Two-dimensional H₂⁺ at a bond length of 5, odd in x and z: bounding the mean square distance from the axis from both sides by a moment bootstrap

An electron moves in the xz plane around two fixed nuclei on the z axis: A, of charge 1, at z = −2.5, and B, of charge 1, at z = 2.5. Its distances are a from A and b from B. E is the lowest level that is odd in x and z. In atomic units, without the constant Coulomb energy between A and B,
  H = −∇²/2 + V, with V = −1/a − 1/b.
Take it as known from a trial state that E ≤ −0.358611. The trial state's other means are not bounds, however. The task is to bound the mean square distance from the axis in the exact state, without a basis set.

Use the elliptic coordinates λ = (a + b)/5 and μ = (a − b)/5, and let p = λ² − μ², so that λ ≥ 1, −1 ≤ μ ≤ 1 and V = −4λ/(5p). The lowest state is unique and has no nodes beyond those that its symmetry forces, so it is χ times a function of λ and μ that is even in μ, where χ = xz. As ∇²χ = 0, ∇²(χf) = χΔf, where Δf = ∇²f + 2∇χ·∇f/χ. Then
  |∇λ|² = 4(λ² − 1)/(25p), |∇μ|² = 4(1 − μ²)/(25p), ∇λ·∇μ = 0, Δλ = 4λ/(5p) − 8/(25λp), Δμ = 8/(25μp) − 4μ/(5p).
The quantity to bound is the mean of O = −25/4 + 25λ²/4 + 25μ²/4 − 25λ²μ²/4. In the trial state, which comes from a large variational calculation, this mean is about 6.4 (computed).

Let ψ be the lowest state, ⟨X⟩ the mean of X with weight |ψ|², and g = ∇ ln(ψ/χ). For any function f, ⟨f(H − E)⟩ = 0, which after integrating by parts reads
  ⟨f|g|²/2 + f(V − E) − Δf/4⟩ = 0.
For any vector field Y, integrating by parts gives
  ⟨Y·g + div Y/2⟩ = 0,
where div includes the weight |χ|², so that div(h∇v) = ∇h·∇v + hΔv. Here Y and ∇f must stay bounded near the charges, have no jumps, and grow at most like a power, so that no boundary term is left. The bootstrap keeps a few of these identities, forgets that they come from a wave function, and allows any probability distribution of the configuration and of g that satisfies them. The bound is the most extreme mean of any allowed distribution. An identity that this distribution already satisfies can't improve it alone. One that it violates may not either, if other distributions tie with it. To prove a bound, add the identities with multipliers, so that f and Y become sums. Completing the square in g gives
  ⟨f(V − E) − Δf/4 + div Y/2 − |Y|²/(2f)⟩ ≤ 0, provided that f ≥ 0.
As f ≥ 0, this stays true with E raised to −0.358611. Call the function in these brackets U. Then if O + U ≥ C everywhere, ⟨O⟩ ≥ C, and if O − U ≤ C everywhere, ⟨O⟩ ≤ C. “Proved” means that this was verified rigorously for all configurations by Bernstein subdivision. Proved bounds are rounded outwards. Limits are for ε → 0⁺, and a vanishing probability can still add to a mean that is large there. The distributions are rounded, so they meet even the kept identities only to within about 3% of their terms.

Each round scans a list of 26 simple identities for single additions, taking each f with its matching Y. It also looks for groups, by adding all the identities up to some degree and, if they gain, dropping the least useful in turn. It sets aside additions that gain too little, are numerically doubtful, or would bring more than 6 new identities or 14 in all. Of the rest it keeps the one with the largest estimate of ln(old gap/new gap)/(n + 1), even if another has a better bound. Here n is the number of identities added, and the gap is to the trial state's mean of O. Any other additions shown are picked afterwards, and only if their bounds are worse and don't nearly tie. The tests on the distributions also come afterwards, and play no part in the choice.

First the lower bound. Start with (1) and (2):
  (1) f = 1: ⟨|g|²⟩/2 − 4⟨λ/p⟩/5 − E = 0.
  (2) Y = ∇λ: ⟨∇λ·g⟩ + 2⟨λ/p⟩/5 − 4⟨1/(λp)⟩/25 = 0.
These alone give nothing beyond the range of O itself (computed).

Round 1. Some of the candidate identities:
  (3) Y = λμ∇μ: ⟨λμ∇μ·g⟩ + 6⟨λ/p⟩/25 − 12⟨λμ²/p⟩/25 = 0.
  (4) f = λμ⁴: ⟨λμ⁴|g|²⟩/2 − 4⟨λμ²/p⟩/5 + 2⟨μ⁴/(λp)⟩/25 + 27⟨λμ⁴/p⟩/25 − 4⟨λ²μ⁴/p⟩/5 − E⟨λμ⁴⟩ = 0.
  (5) Y = μ∇μ: ⟨μ∇μ·g⟩ + 6⟨1/p⟩/25 − 12⟨μ²/p⟩/25 = 0.
  (6) Y = λμ⁴∇λ: ⟨λμ⁴∇λ·g⟩ + 12⟨λ²μ⁴/p⟩/25 − 6⟨μ⁴/p⟩/25 = 0.
  (7) f = λ: ⟨λ|g|²⟩/2 + 2⟨1/(λp)⟩/25 − ⟨λ/p⟩/5 − 4⟨λ²/p⟩/5 − E⟨λ⟩ = 0.
  (8) Y = λ∇λ: ⟨λ∇λ·g⟩ + 12⟨λ²/p⟩/25 − 6⟨1/p⟩/25 = 0.
Adding identities to those kept so far would give (computed):
  (3): no gain (meaning under about 1% of what is left to gain)
  (5): no gain
  (4) and (6): ⟨O⟩ ≥ 1.9
  (7) and (8): no gain
Keep (4) and (6). Leaving one of them out would give, for example (computed):
  (4) alone: ⟨O⟩ ≥ 1.0
With f = 20 + 17λμ⁴ and Y = (70 + 30λμ⁴)∇λ, ⟨O⟩ ≥ 1.8 is proved.
The allowed distribution with the smallest ⟨O⟩ is about this one (computed), which no wave function has:
  probability 0.948 at λ = 1.37, μ = 0.79 (1.5 from B), with g = −2.96∇λ
  probability 0.052 at λ = 2.8, μ = 1 (on the axis, 4.5 from B), with g = −2.28∇λ

Round 2. Some of the candidate identities, tested on this distribution with E = −0.358611:
  (7) as above.
    Here the left side is 0.70 + 0.04 − 0.21 − 1.18 + 0.52 ≈ −0.13.
  (8) as above.
    Here the left side is −0.484 + 0.710 − 0.183 ≈ 0.043.
  (9) Y = μ²∇λ: ⟨μ²∇λ·g⟩ + 2⟨λμ²/p⟩/5 − 4⟨μ²/(λp)⟩/25 = 0.
    Here the left side is −0.215 + 0.267 − 0.056 ≈ −0.004.
  (3) as above.
    Here the left side is 0 + 0.254 − 0.321 ≈ −0.067.
  (5) as above.
    Here the left side is 0 + 0.183 − 0.230 ≈ −0.047.
  (10) f = μ²: ⟨μ²|g|²⟩/2 − 6⟨1/p⟩/25 + 12⟨μ²/p⟩/25 − 4⟨λμ²/p⟩/5 − E⟨μ²⟩ = 0.
    Here the left side is 0.312 − 0.183 + 0.230 − 0.535 + 0.231 ≈ 0.055.
Adding identities to those kept so far would give (computed):
  (7) and (8): ⟨O⟩ ≥ 2.4
  (9): ⟨O⟩ ≥ 2.0
  (3): ⟨O⟩ ≥ 3.6
  (5): ⟨O⟩ ≥ 3.2
  (9) and (10): ⟨O⟩ ≥ 3.0
Keep (3). With f = 70.4 + 4λμ⁴ and Y = (200 − 8λμ⁴)∇λ − 50λμ∇μ, ⟨O⟩ ≥ 3.5 is proved.
The allowed distribution with the smallest ⟨O⟩ is about this one (computed), which no wave function has:
  probability 0.84 at λ = 1.64, μ = 0.77 (2.2 from B), with g = −2.69∇λ + 0.868∇μ
  probability 0.14 at λ = 1, μ = 0.73 (between A and B, 0.68 from B), with g = −2.76∇λ + 0.51∇μ
  probability 0.02 at λ = 2.5, μ = 1 (on the axis, 3.8 from B), with g = −2.24∇λ + 1.55∇μ
  probability 0.018ε at λ = 1/ε + 1, μ = 1 (far away, on the axis, on the side of B), with g = 2∇λ + 12.5∇μ

Round 3. Some of the candidate identities, tested on this distribution with E = −0.358611:
  (7) as above.
    Here the left side is 0.69 + 0.04 − 0.19 − 1.12 + 0.57 ≈ −0.01.
  (11) f = λ²: ⟨λ²|g|²⟩/2 + 6⟨1/p⟩/25 − 12⟨λ²/p⟩/25 − 4⟨λ³/p⟩/5 − E⟨λ²⟩ = 0.
    Here the left side tends to +∞.
  (12) f = λ³: ⟨λ³|g|²⟩/2 + 12⟨λ/p⟩/25 − 21⟨λ³/p⟩/25 − 4⟨λ⁴/p⟩/5 − E⟨λ³⟩ = 0.
    Here the left side tends to +∞.
  (13) Y = λ²∇λ: ⟨λ²∇λ·g⟩ + 14⟨λ³/p⟩/25 − 8⟨λ/p⟩/25 = 0.
    Here the left side tends to +∞.
  (14) Y = μ⁴∇λ: ⟨μ⁴∇λ·g⟩ + 2⟨λμ⁴/p⟩/5 − 4⟨μ⁴/(λp)⟩/25 = 0.
    Here the left side is −0.110 + 0.130 − 0.028 ≈ −0.008.
  (8) as above.
    Here the left side is −0.490 + 0.673 − 0.169 ≈ 0.014.
  (10) as above.
    Here the left side is 0.248 − 0.169 + 0.193 − 0.447 + 0.213 ≈ 0.038.
  (9) as above.
    Here the left side is −0.180 + 0.224 − 0.049 ≈ −0.005.
Adding identities to those kept so far would give (computed):
  (11) and (13): ⟨O⟩ ≥ 3.66
  (7), (11), (12) and (14): ⟨O⟩ ≥ 5.05
  (7) and (8): ⟨O⟩ ≥ 3.67
  (9) and (10): ⟨O⟩ ≥ 3.69
Keep (7), (11), (12) and (14). Leaving one of them out would give, for example (computed):
  (7), (11) and (12) alone: ⟨O⟩ ≥ 4.35
  (7), (11) and (14) alone: ⟨O⟩ ≥ 3.69
With f = 127.8 + 167λ − 70λ² + 9λ³ − 10λμ⁴ and Y = (643 + 90μ⁴ − 100λμ⁴)∇λ − 160λμ∇μ, ⟨O⟩ ≥ 5 is proved.
The allowed distribution with the smallest ⟨O⟩ is about this one (computed), which no wave function has:
  probability 0.613 at λ = 1.5, μ = 0.8 (1.8 from B), with g = −2.52∇λ + 0.784∇μ
  probability 0.2 at λ = 2.51, μ = 0.76 (4.4 from B), with g = −2.46∇λ + 1.27∇μ
  probability 0.13 at λ = 1.32, μ = 0 (in the midplane), with g = −2.6∇λ
  probability 0.057 at λ = 1, μ = 0.8 (between A and B, 0.50 from B), with g = −2.78∇λ + 0.56∇μ

Round 4. Some of the candidate identities, tested on this distribution with E = −0.358611:
  (10) as above.
    Here the left side is 0.213 − 0.156 + 0.175 − 0.414 + 0.195 ≈ 0.013.
  (8) as above.
    Here the left side is −0.501 + 0.655 − 0.156 ≈ −0.002.
  (13) as above.
    Here the left side is −0.93 + 1.21 − 0.29 ≈ −0.01.
  (5) as above.
    Here the left side is 0.020 + 0.156 − 0.175 ≈ 0.001.
Adding identities to those kept so far would give (computed):
  (8) and (10): ⟨O⟩ ≥ 5.48
  (13): ⟨O⟩ ≥ 5.13
  (5): ⟨O⟩ ≥ 5.07
Keep (8) and (10). Leaving one of them out would give, for example (computed):
  (10) alone: ⟨O⟩ ≥ 5.31
  (8) alone: ⟨O⟩ ≥ 5.15
With f = 110 + 131λ − 75λ² + 30μ² + 10λ³ + 2λμ⁴ and Y = (589 − 90λ + 150μ⁴ − 74λμ⁴)∇λ − 97λμ∇μ, ⟨O⟩ ≥ 5.44 is proved.

Now the upper bound. Start with (1) and (2).
No bound is found with these alone, so the search first adds (12) and (15):
  (15) Y = λ³∇λ: ⟨λ³∇λ·g⟩ + 16⟨λ⁴/p⟩/25 − 2⟨λ²/p⟩/5 = 0.
With f = 12.4λ³ − 8 and Y = (20 + 23λ³)∇λ, ⟨O⟩ ≤ 15.7 is proved.
The allowed distribution with the largest ⟨O⟩ is about this one (computed), which no wave function has:
  probability 0.53 at λ = 2.4, μ = 0 (in the midplane), with g = −2.07∇λ
  probability 0.47 at λ = 1.17, μ = 1 (on the axis, 0.43 from B), with g = −4.79∇λ

Round 1. Some of the candidate identities, tested on this distribution with E = −0.358611:
  (16) Y = λμ²∇λ: ⟨λμ²∇λ·g⟩ + 12⟨λ²μ²/p⟩/25 − 6⟨μ²/p⟩/25 = 0.
    Here the left side is −0.421 + 0.837 − 0.306 ≈ 0.110.
  (11) as above.
    Here the left side is 2.05 + 0.33 − 1.09 − 2.65 + 1.33 ≈ −0.03.
  (13) as above.
    Here the left side is −1.33 + 1.86 − 0.55 ≈ −0.02.
  (8) as above.
    Here the left side is −0.77 + 1.09 − 0.33 ≈ −0.01.
  (7) as above.
    Here the left side is 1.37 + 0.09 − 0.34 − 1.82 + 0.65 ≈ −0.05.
  (3) as above.
    Here the left side is 0 + 0.411 − 0.716 ≈ −0.305.
Adding identities to those kept so far would give (computed):
  (16): ⟨O⟩ ≤ 10.3
  (11) and (13): ⟨O⟩ ≤ 13.4
  (8): no gain
  (7) and (8): ⟨O⟩ ≤ 13.1
  (3): ⟨O⟩ ≤ 12.2
Keep (16). With f = 12.2λ³ − 5.4 and Y = (−34 + 25λ³ + 50λμ²)∇λ, ⟨O⟩ ≤ 10.4 is proved.
The allowed distribution with the largest ⟨O⟩ is about this one (computed), which no wave function has:
  probability 0.453 at λ = 1.5, μ = 1 (on the axis, 1.3 from B), with g = −3.5∇λ
  probability 0.28 at λ = 2.55, μ = 0 (in the midplane), with g = −1.93∇λ
  probability 0.19 at λ = 1.18, μ = 0 (in the midplane), with g = −0.483∇λ
  probability 0.077 at λ = 1.08, μ = 1 (on the axis, 0.20 from B), with g = −5.17∇λ

Round 2. Some of the candidate identities, tested on this distribution with E = −0.358611:
  (11) as above.
    Here the left side is 1.65 + 0.24 − 0.88 − 2.20 + 1.15 ≈ −0.04.
  (13) as above.
    Here the left side is −1.13 + 1.54 − 0.42 ≈ −0.01.
  (8) as above.
    Here the left side is −0.641 + 0.876 − 0.241 ≈ −0.006.
  (7) as above.
    Here the left side is 1.02 + 0.06 − 0.26 − 1.46 + 0.61 ≈ −0.03.
  (17) Y = λμ³∇μ: ⟨λμ³∇μ·g⟩ + 2⟨λμ²/p⟩/5 − 16⟨λμ⁴/p⟩/25 = 0.
    Here the left side is 0 + 0.417 − 0.668 ≈ −0.251.
  (5) as above.
    Here the left side is 0 + 0.241 − 0.396 ≈ −0.155.
Adding identities to those kept so far would give (computed):
  (11) and (13): ⟨O⟩ ≤ 10.1
  (8): no gain
  (7) and (8): ⟨O⟩ ≤ 10.1
  (17): ⟨O⟩ ≤ 8.4
  (5): ⟨O⟩ ≤ 9.4
Keep (17). With f = 2.6 + 15.12λ³ and Y = (0.7 + 32λ³ + 45λμ²)∇λ − 22λμ³∇μ, ⟨O⟩ ≤ 8.45 is proved.
The allowed distribution with the largest ⟨O⟩ is about this one (computed), which no wave function has:
  probability 0.47 at λ = 1.65, μ = 0.86 (2.0 from B), with g = −2.83∇λ + 0.33∇μ
  probability 0.36 at λ = 2.04, μ = 0 (in the midplane), with g = −2.08∇λ
  probability 0.17 at λ = 1, μ = 0.7 (between A and B, 0.75 from B), with g = −3.09∇λ + 0.43∇μ
  probability 0.46ε³ at λ = 1/ε + 1, μ = 0 (far away, in the midplane), with g = −2.12∇λ

Round 3. Some of the candidate identities, tested on this distribution with E = −0.358611:
  (18) Y = λ²μ²∇λ: ⟨λ²μ²∇λ·g⟩ + 14⟨λ³μ²/p⟩/25 − 8⟨λμ²/p⟩/25 = 0.
    Here the left side is −0.372 + 0.532 − 0.145 ≈ 0.015.
  (19) f = λ²μ²: ⟨λ²μ²|g|²⟩/2 − 6⟨λ²/p⟩/25 + 6⟨μ²/p⟩/25 − 4⟨λ³μ²/p⟩/5 − E⟨λ²μ²⟩ = 0.
    Here the left side is 0.529 − 0.321 + 0.081 − 0.761 + 0.369 ≈ −0.103.
  (7) as above.
    Here the left side is 0.63 + 0.04 − 0.18 − 1.07 + 0.60 ≈ 0.02.
  (8) as above.
    Here the left side is −0.491 + 0.643 − 0.158 ≈ −0.006.
  (10) as above.
    Here the left side is 0.195 − 0.158 + 0.163 − 0.362 + 0.155 ≈ −0.007.
  (9) as above.
    Here the left side is −0.137 + 0.181 − 0.043 ≈ 0.001.
  (3) as above.
    Here the left side is 0.013 + 0.216 − 0.217 ≈ 0.012.
  (5) as above.
    Here the left side is 0.011 + 0.158 − 0.163 ≈ 0.006.
Adding identities to those kept so far would give (computed):
  (18): ⟨O⟩ ≤ 8.25
  (18) and (19): ⟨O⟩ ≤ 7.76
  (7) and (8): ⟨O⟩ ≤ 8.15
  (9) and (10): no gain
  (3): ⟨O⟩ ≤ 8.33
  (5): ⟨O⟩ ≤ 8.36
Keep (18) and (19). With f = −3.8 + 14.7λ³ − 9λ²μ² and Y = (−5 + 31λ³ − 5λμ² + 0.3λ²μ²)∇λ − 17λμ³∇μ, ⟨O⟩ ≤ 7.81 is proved.
The allowed distribution with the largest ⟨O⟩ is about this one (computed), which no wave function has:
  probability 0.559 at λ = 1.61, μ = 0.8 (2.0 from B), with g = −2.81∇λ + 0.33∇μ
  probability 0.22 at λ = 2.28, μ = 0 (in the midplane), with g = −2.13∇λ
  probability 0.13 at λ = 1, μ = 0.82 (between A and B, 0.45 from B), with g = −4.71∇λ + 1.93∇μ
  probability 0.091 at λ = 1.96, μ = 1 (on the axis, 2.4 from B), with g = −3.04∇λ + 0.46∇μ
  probability 0.044ε³ at λ = 1/ε + 1, μ = 1 (far away, on the axis, on the side of B), with g = −2.11∇λ

Round 4. Some of the candidate identities, tested on this distribution with E = −0.358611:
  (9) as above.
    Here the left side is −0.175 + 0.250 − 0.064 ≈ 0.011.
  (5) as above.
    Here the left side is 0.037 + 0.182 − 0.231 ≈ −0.012.
  (10) as above.
    Here the left side is 0.278 − 0.182 + 0.231 − 0.500 + 0.192 ≈ 0.019.
  (7) as above.
    Here the left side is 0.78 + 0.05 − 0.20 − 1.19 + 0.61 ≈ 0.05.
  (8) as above.
    Here the left side is −0.555 + 0.711 − 0.182 ≈ −0.026.
Adding identities to those kept so far would give (computed):
  (5): ⟨O⟩ ≤ 7.37
  (7) and (8): ⟨O⟩ ≤ 7.47
  (9) and (10): ⟨O⟩ ≤ 6.81
Keep (9) and (10). Leaving one of them out would give, for example (computed):
  (9) alone: ⟨O⟩ ≤ 7.51
  (10) alone: ⟨O⟩ ≤ 7.61
With f = −11.7 + 28μ² + 13.332λ³ − 23.5λ²μ² and Y = (−29 + 80μ² + 28.2λ³ − 42λμ² − 27λ²μ²)∇λ − 2.5λμ³∇μ, ⟨O⟩ ≤ 6.83 is proved.

Together, 5.44 ≤ ⟨O⟩ ≤ 6.83.